A donor in a parabolic dot and a magnetic field

The confinement has ω_x = 2, ω_y = 2 and ω_z = 2, and B = 0.25 lies along z. In effective atomic units and without spin, H = ½(p + A)² + 2x² + 2y² + 2z² − 1/r, with A = (−0.125y, 0.125x, 0). Enclose E, the lowest level with L_z = m = −1 and even parity under z → −z, in the 3D continuum.

Bounds, including intermediate ones, are rounded outwards (lower ones down, upper ones up). Gaps and percentages come from the printed numbers.

In this sector H = H₀ − 1/r with H₀ = ½p² + (257/128)ρ² + 2z² − 0.125, where ρ² = x² + y². Its transverse frequency is 2.004. Its spectrum in the sector starts at E₀ = 2·2.004 + 0.5·2 − 0.125 ≈ 4.883.

Dropping the harmonic terms leaves the Coulomb level n = 2, so E ≥ −1/8 − 0.125. By the diamagnetic inequality, 0.2(p + A)² − 1/r ≥ −0.5/0.4. The rest of H is at least 3.801, so E ≥ 2.551. The tangent (257/128)ρ² ≥ 1.94 − 0.46875/ρ² turns |m| = 1 into 0.25 and n into 1.25, so dropping the well in z, E ≥ 1.495. Giving 0.105p² to the attraction puts its level n = 2 at −0.125/0.21. Then H₀ − 0.105p² starts at 5.008·√0.79 − 0.125 ≥ 4.326. Together, E ≥ 3.730. From above, the trial function r e^(−λr) with nℓ = 2p has ⟨H⟩ = 0.5λ² − 0.5λ − 0.125 + (963/64)/λ², and λ = 2.5 gives E ≤ 4.158.

To prove E ≥ ε, show that H − ε has no negative eigenvalue. For a share t of the kinetic energy, write H − ε = [t(p² + λ²)/2 − 1/r] + W. The bracket is diagonal in the Sturmians, which are Coulomb functions with the common exponent λ and ⟨1/r⟩ = 1. Its entries are tλn − 1, with n = radial nodes + ℓ + 1, so only the first few are negative. If W ≥ 0, then W ≥ WP(PWP)⁻¹PW for any projector P (Aronszajn), and with P on a few Sturmians that leaves a finite matrix. For one function φ, with w = ⟨s, Wφ⟩ on each Sturmian s, the determinant changes sign, so that one negative eigenvalue is lifted, if ⟨φ, Wφ⟩ + Σw²/(tλn − 1) < 0. Sturmians left out of a table have w = 0.

Take t = 0.1557, λ = 3 and ε = 3.775. Then H₀ − 0.07785p² starts at 5.0078·√0.8443 − 0.125 ≥ 4.4764. That is at least ε + tλ²/2 = 4.47565, so W ≥ 0. For the single Sturmian φ with nℓ = 2p,
  Wφ = [5.0658/r − 8.4 + (257/128)ρ² + 2z²]φ.
The table has each operator's element between s and φ at λ = 1. By scaling, w is their sum with the weights −8.4/3 = −2.8, 2.0078125/3³ ≈ 0.07436343 and 2/3³ ≈ 0.07407407, plus 5.0658 for s = φ.
s (nℓ) | overlap | ρ² | z² | w | tλn − 1 | w²/(tλn − 1)
2p | 2 | 12 | 3 | 0.5804 | −0.0658 | −5.120
3p | −1 | −18 | −9/2 | 1.128 | 0.4013 | 3.171
4p | 0 | 18√10/5 | 9√10/10 | 1.057 | 0.8684 | 1.287
4f | 0 | −8√15/5 | 8√15/5 | −0.001793 | 0.8684 | 3.7e-6
5p | 0 | −6√5/5 | −3√5/10 | −0.2492 | 1.3355 | 0.04650
5f | 0 | 2√30/5 | −2√30/5 | 6.340e-4 | 1.3355 | 3.0e-7
The last column and ⟨φ, Wφ⟩ = 0.5804 add up to −0.035 < 0. That lifts the bracket's only negative entry, so E ≥ 3.775.

Now P takes all Sturmians with n ≤ N. The upper bound is Rayleigh–Ritz's in the same shells, with its own λ, and both are checked in interval arithmetic.
N | functions | λ | t | lower | upper | gap/binding | seconds, given λ
2 | 1 | 2.9 | 0.1622 | 3.774 | 4.16 | 0.35 | 0.01
3 | 2 | 4 | 0.1046 | 3.7768 | 3.860 | 0.075 | 0.01
4 | 4 | 5 | 0.07338 | 3.7783 | 3.803 | 0.022 | 0.01
6 | 9 | 4 | 0.1043 | 3.78005 | 3.7824 | 0.0021 | 0.02
8 | 16 | 5 | 0.07325 | 3.780281 | 3.78053 | 2.3e-4 | 0.02
11 | 30 | 8 | 0.03193 | 3.780276 | 3.7803478 | 6.5e-5 | 0.02
15 | 56 | 6 | 0.053 | 3.780346680 | 3.780346756 | 6.9e-8 | 0.02
λ and t are only roughly tuned in each row, so a row can do worse than an earlier bound. With E₀ ≈ 4.8828048855, the binding energy obeys 1.102458129 ≤ E₀ − E ≤ 1.102458206, and relative gaps use its lower end. The earlier lower bounds fall short of the best upper one by 366% (free atom), 112% (diamagnetic inequality), 207% (tangent), 4.6% (shared kinetic energy) and 0.48% (one-function projection).

Keeping only the lowest angular momenta, at N = 11 and the same λ, with t searched afresh:
max ℓ | its weight in ψ at N = 15 (uncertified) | lower | upper
1 | 0.99999974 | 3.780272 | 3.7803489
3 | 2.6e-7 | 3.780276 | 3.7803478
5 | <1e-12 | 3.780276 | 3.7803478
7 | <1e-12 | 3.780276 | 3.7803478

The best Ritz function's moments (uncertified), with the first trial's in brackets, are ⟨1/r⟩ ≈ 1.14 (1.25), ⟨ρ²⟩ ≈ 0.892 (0.960) and ⟨z²⟩ ≈ 0.223 (0.240).

Varying a factor on the confining frequencies:
factor | E₀ | binding at least | at most
0.3 | 1.401 | 0.6273 | 0.6274
0.7 | 3.386 | 0.9297 | 0.9298
1 | 4.883 | 1.1024 | 1.1025
1.4 | 6.881 | 1.2966 | 1.2968

The sector's lowest level of H + gρ² is concave in g, and its slope is the mean ⟨ρ²⟩. So the chords between lower bounds at ±g and E ≤ 3.780346756 enclose that mean.
g | lower at g | lower at −g | mean ≥ | ≤
0.6 | 4.283332930 | 3.201740276 | 0.83 | 0.97
0.06 | 3.833517869 | 3.726438950 | 0.886 | 0.899
0.006 | 3.785696424 | 3.774989572 | 0.8916 | 0.8929
The magnetic moment is −dE/dB = 0.5 − 0.0625⟨ρ²⟩, so it lies between 0.444193 and 0.444275.